7 repelling beads joined by 9 springs

Classical beads a to g move in a plane. Each of the springs ab, bc, cd, cf, cg, de, ef, eg, fg has the energy r²/2, and each of the 21 pairs of beads adds −ln r, r being their distance. Springs can cross. Enclose the lowest energy E₀.

Bounds are rounded outwards (lower ones down, upper ones up), the best c down, and energies in other dimensions up. Unless stated otherwise, gaps come from the printed bounds.

For any w > 0, −ln r ≥ m(w) − wr²/2 with m = (1 + ln w)/2, and equality at w = 1/r². Giving each pair a weight w leaves Σ m(w) plus a quadratic form in the positions, with the matrix Ω = L − L(w), where L is the springs' graph Laplacian and L(w) that of the weights. So Ω ⪰ 0 proves E₀ ≥ Σ m(w).

Equal weights. The degrees are 1, 2, 4, 2, 3, 3, 3, and det(λ − L) = λ(λ − 2)(λ − 4)(λ⁴ − 12λ³ + 47λ² − 66λ + 21). Its lowest nonzero root, 0.44239, must cover the eigenvalue 7w of L(w), so w = 0.06319 (rounded down) and E₀ ≥ −18.50.

Paths. There are 9, 7, 4, 1 pairs at graph distances D = 1, 2, 3, 4. Try w = c/D². By Cauchy–Schwarz a pair's r² is at most D times the sum of r² along a shortest path, so it loads each spring there by c/D, shared equally among such paths. The loads, divided by c, are
bc: 1 + 4/2 + 4/3 + 1/4 = 4.5833
ab: 1 + 1/2 + 3/3 + 1/4 = 2.75
cd: 1 + (7/3)/2 + (4/3)/3 + (1/3)/4 = 2.6944
cf cg: 1 + (11/6)/2 + (4/3)/3 + (1/3)/4 = 2.4444
de: 1 + (4/3)/2 + (1/3)/3 + (1/3)/4 = 1.8611
ef eg: 1 + (5/6)/2 + (1/3)/3 + (1/3)/4 = 1.6111
fg: 1
Loads up to 1 keep Ω ⪰ 0, so c ≈ 0.2182. The unrounded c gives m ≈ −0.2612, −0.9544, −1.3598, −1.6475 and E₀ ≥ −16.12. Testing Ω directly allows c = 0.3126, for −12.35.

Free weights. E is convex in the Gram matrix of the beads, so its minimum in 6 dimensions is easy to find, and its unrounded distances give the best w, here rounded down.
pairs | D | r | w | m | r in 2D
ab | 1 | 1.597 | 0.392 | 0.0318 | 1.60
bc | 1 | 2.388 | 0.175 | −0.3715 | 2.38
cd | 1 | 1.665 | 0.36 | −0.0108 | 1.73
cf cg | 1 | 1.501 | 0.443 | 0.0929 | 1.18–1.78
de | 1 | 1.330 | 0.565 | 0.2145 | 1.36
ef eg | 1 | 1.202 | 0.692 | 0.3159 | 1.11–1.28
fg | 1 | 0.901 | 1.23 | 0.6035 | 0.74
ac | 2 | 3.985 | 0.0629 | −0.8831 | 3.98
bd | 2 | 3.769 | 0.0703 | −0.8275 | 3.84
bf bg | 2 | 3.754 | 0.0709 | −0.8232 | 3.53–3.99
ce | 2 | 2.082 | 0.23 | −0.2348 | 2.15
df dg | 2 | 1.843 | 0.294 | −0.1121 | 1.49–2.15
ad | 3 | 5.312 | 0.0354 | −1.1705 | 5.38
af ag | 3 | 5.326 | 0.0352 | −1.1734 | 5.12–5.55
be | 3 | 4.466 | 0.0501 | −0.9969 | 4.53
ae | 4 | 6.063 | 0.0272 | −1.3023 | 6.13
Ω has the diagonal 0.412, 1.171, 2.286, 0.381, 0.744, 0.235, 0.235, and exact elimination finds only the positive pivots 0.412, 0.274, 0.318, 0.006, 0.006, 0.002. So E₀ ≥ −8.35. Weights of 14 digits (<0.01 s) give −8.34, and with the best of 150 descents in 2D,
−8.34 ≤ E₀ ≤ −8.12.

Relative to the spring energy, which the virial theorem fixes at 10.5, the gap is 99% with equal weights, 76% with paths, 40% with the best c and 2.1% with free weights. The relaxed optimum spans 3 dimensions (numerically), with Σx² = 30.6, 2.15, 0.406 along its principal axes. The trial has Σx² = 31.2, 2.42. Of the gap, from unrounded values, 0.6% is the quadratic form Ω, and the tangents lose 99.4%, led by the rows of cf (40.1%), df (31.2%) and fg (16.2%). The best energies found in 1D (−6.31) and in 3D (−8.33) obey the same bound.